The saturation field of a spin-½ Heisenberg strip with one site, two triangles and two squares per cell

Each site n ∈ ℤ has a spin Sₙ of length ½ (ħ = 1), and

H = H₀ − h Sᶻ_total, with H₀ = Σₙ [0.5 (Sₙ·Sₙ₊₁ + Sₙ·Sₙ₊₂) + Sₙ·Sₙ₊₄].

Bracket h_sat, the least h at which the polarized state is a ground state.

Upper bounds are rounded up.

The polarized state has ⟨H₀⟩ = 2 × 0.5 × 1/4 + 1/4 = 0.5 per site. A magnon (one spin lowered by a step) of momentum k costs h + T(k), with T(k) = −2 + 0.5 cos k + 0.5 cos 2k + cos 4k.

With u = cos k, h + T = h + 8u⁴ − 7u² + 0.5u − 1.5. This is h at k = 0 and h − 1 at k = π. Over all k, the largest root in h occurs at k ≈ 0.737π. Below it a magnon lowers the energy, so h_sat ≥ h₁ ≈ 3.366319.

For each spin let ν = ½ − Sᶻ and β = S⁺. Then, summing the quadratic form over sites, H = const + β†(h + T)β + V, with

V = Σₙ [0.5 (νₙνₙ₊₁ + νₙνₙ₊₂) + νₙνₙ₊₄].

Every part is nonnegative at h₁, so h_sat = h₁ exactly.

For comparison, H is the sum of the translates of

K = (1/8) (S₁·S₂ + S₂·S₃ + S₃·S₄ + S₄·S₅) + (1/6) (S₁·S₃ + S₂·S₄ + S₃·S₅) + S₁·S₅ − h[(1/5) (Sᶻ₁ + Sᶻ₂ + Sᶻ₃ + Sᶻ₄ + Sᶻ₅)],

whose polarized state lies below all its states with 1, 2, 3 and 4 magnons beyond h ≈ 5.752, 3.465, 2.310 and 1.438 respectively (no larger number needs more than the highest of these), so h_sat ≤ 5.752. Adding to K the best terms that cancel between translates gives 3.36632.

With coupling g on Sₙ·Sₙ₊₄, the cluster S₁…S₇ confirms each h₁ as h_sat to 0.00001:

g | h₁ | reached at
−1 | 1.5069 | k ≈ 0.509π
0.25 | 1.9009 | k ≈ 0.703π
0.5 | 2.3785 | k ≈ 0.725π
1.5 | 4.3621 | k ≈ 0.742π
2 | 5.3600 | k ≈ 0.744π
3 | 7.3579 | k ≈ 0.746π